Heisenberg wheel of six spins with a staggered mode

With Pauli matrices X, Y, Z, and no cut-off on the quanta, whose energy is the unit,
H = h + a†a + gV(a + a†), g = 0.2,
h = 0.5(X₁ + X₂ + X₃ + X₄ + X₅ + X₆) + 0.5(X₁X₂ + Y₁Y₂ + Z₁Z₂ + X₁X₃ + Y₁Y₃ + Z₁Z₃ + X₁X₄ + Y₁Y₄ + Z₁Z₄ + X₁X₅ + Y₁Y₅ + Z₁Z₅ + X₁X₆ + Y₁Y₆ + Z₁Z₆ + X₂X₃ + Y₂Y₃ + Z₂Z₃ + X₂X₆ + Y₂Y₆ + Z₂Z₆ + X₃X₄ + Y₃Y₄ + Z₃Z₄ + X₄X₅ + Y₄Y₅ + Z₄Z₅ + X₅X₆ + Y₅Y₆ + Z₅Z₆),
V = Z₁ − Z₂ − Z₃ − Z₄ − Z₅ − Z₆.
Enclose the lowest energy E.

Bounds are rounded outwards (lower ones down, upper ones up). Gaps come from the printed numbers.

h has the lowest level −5.2361. With |A|² = A†A, dropping |a + gV|² leaves h − 0.04V² ≥ −5.397, where
V² = 6 − 2(Z₁Z₂ + Z₁Z₃ + Z₁Z₄ + Z₁Z₅ + Z₁Z₆ − Z₂Z₃ − Z₂Z₄ − Z₂Z₅ − Z₂Z₆ − Z₃Z₄ − Z₃Z₅ − Z₃Z₆ − Z₄Z₅ − Z₄Z₆ − Z₅Z₆).
The bound ignores the commutators
C = [h, V] = −i(Y₁ − Y₂ − Y₃ − Y₄ − Y₅ − Y₆) + 2i(X₁Y₂ − Y₁X₂ + X₁Y₃ − Y₁X₃ + X₁Y₄ − Y₁X₄ + X₁Y₅ − Y₁X₅ + X₁Y₆ − Y₁X₆),
D = [V, C] = −2(X₁ + X₂ + X₃ + X₄ + X₅ + X₆) − 8(X₁X₂ + Y₁Y₂ + X₁X₃ + Y₁Y₃ + X₁X₄ + Y₁Y₄ + X₁X₅ + Y₁Y₅ + X₁X₆ + Y₁Y₆),
C†C = 46 + 20X₁ + 4(X₂ + X₃ + X₄ + X₅ + X₆) − 2(Y₁Y₂ + Y₁Y₃ + Y₁Y₄ + Y₁Y₅ + Y₁Y₆) − 8(Z₁Z₂ + Z₁Z₃ + Z₁Z₄ + Z₁Z₅ + Z₁Z₆ − X₂X₃ − X₂X₄ − X₂X₅ − X₂X₆ − X₃X₄ − X₃X₅ − X₃X₆ − X₄X₅ − X₄X₆ − X₅X₆) + 10(Y₂Y₃ + Y₂Y₄ + Y₂Y₅ + Y₂Y₆ + Y₃Y₄ + Y₃Y₅ + Y₃Y₆ + Y₄Y₅ + Y₄Y₆ + Y₅Y₆) + 8(X₁Y₂Y₃ + X₁Y₂Y₄ + X₁Y₂Y₅ + X₁Y₂Y₆ + X₁Y₃Y₄ + X₁Y₃Y₅ + X₁Y₃Y₆ + X₁Y₄Y₅ + X₁Y₄Y₆ + X₁Y₅Y₆) − 4(Y₁X₂Y₃ + Y₁Y₂X₃ + Y₁X₂Y₄ + Y₁Y₂X₄ + Y₁X₂Y₅ + Y₁Y₂X₅ + Y₁X₂Y₆ + Y₁Y₂X₆ + Y₁X₃Y₄ + Y₁Y₃X₄ + Y₁X₃Y₅ + Y₁Y₃X₅ + Y₁X₃Y₆ + Y₁Y₃X₆ + Y₁X₄Y₅ + Y₁Y₄X₅ + Y₁X₄Y₆ + Y₁Y₄X₆ + Y₁X₅Y₆ + Y₁Y₅X₆).

Eigenstates have ⟨[H, Va]⟩ = ⟨(C − V)a − gV²⟩ = 0. Adding cg times this and its adjoint turns the square into |a + g(1 − c)V − gcC|², and leaves h − g²[(1 + c²)V² − c(1 − c)D + c²C†C]. Its lowest level, a lower bound on E for any c, is at least −5.349 at c = 0.1, −5.337 at 0.15, −5.333 at 0.2, −5.337 at 0.25 and −5.349 at 0.3 (near the best of eleven values tried, 30 ms in all). For c = 0.2 the operator is
h − 0.0416V² + 0.0064D − 0.0016C†C.

The adiabatic bound works with the coordinate q = (a + a†)/2 instead. The zero-point energy of an oscillator of frequency κ gives a†a ≥ (1 − κ²)q² − (1 − κ)/2, and what is left can be minimized at each q. The lowest level of h + 0.4qV is concave in q, so it lies above its chords, and its slope is at most 2.4 in size. At q = 0, ±0.2, …, ±1.4 it is at least −5.237, −5.253, −5.301, −5.375, −5.466, −5.572, −5.688, −5.811. With κ = 0.65 the worst piece is −5.237 − 0.08q + 0.5775q² − 0.175, at q ≈ 0.069, so E ≥ −5.415. A finer and wider grid gives −5.345 at κ = 0.8, and a coherent state at q = 0 gives E ≤ −5.236.

Ritz gives −5.2946 with 1 quantum, −5.29807 with 2 and −5.2982669 with 4. From below, E ≥ x if every 64×64 pivot Fₙ = h + n − x − (n + 1)g²VFₙ₊₁⁻¹V is positive, where a completed square shows Fₙ ≥ n/2 for large n. With that and Ritz at 17 quanta, E is in [−5.2982672, −5.2982671] (0.1 s). Relative to the shift from h's level (≈ 0.0622) the gaps are 159% (square), 56% (commutator) and 75% (adiabatic).

uncertified means | h | V² | D | C†C
lowest level at c = 0 | −5.24 | 4.00 | 16.00 | 20.00
at c = 0.2 | −5.24 | 4.00 | 16.00 | 20.00
Ritz state, with ⟨a†a⟩ ≈ 0.030 | −5.20 | 3.99 | 15.27 | 19.74

As g varies, with the lower bounds on the left:
g | square | commutator (c) | adiabatic (κ) | E | coherent state
0.05 | −5.247 | −5.243 (0.2) | −5.244 (0.985) | [−5.240, −5.239] | −5.236
0.1 | −5.277 | −5.261 (0.2) | −5.264 (0.95) | [−5.252, −5.251] | −5.236
0.15 | −5.327 | −5.291 (0.2) | −5.298 (0.88) | [−5.271, −5.270] | −5.236
0.2 | −5.397 | −5.333 (0.2) | −5.345 (0.8) | [−5.299, −5.298] | −5.236
0.3 | −5.597 | −5.453 (0.2) | −5.515 (0.5) | [−5.383, −5.382] | −5.236
0.4 | −6.619 | −6.518 (0.05) | −6.919 (0.05) | [−6.445, −6.444] | −6.430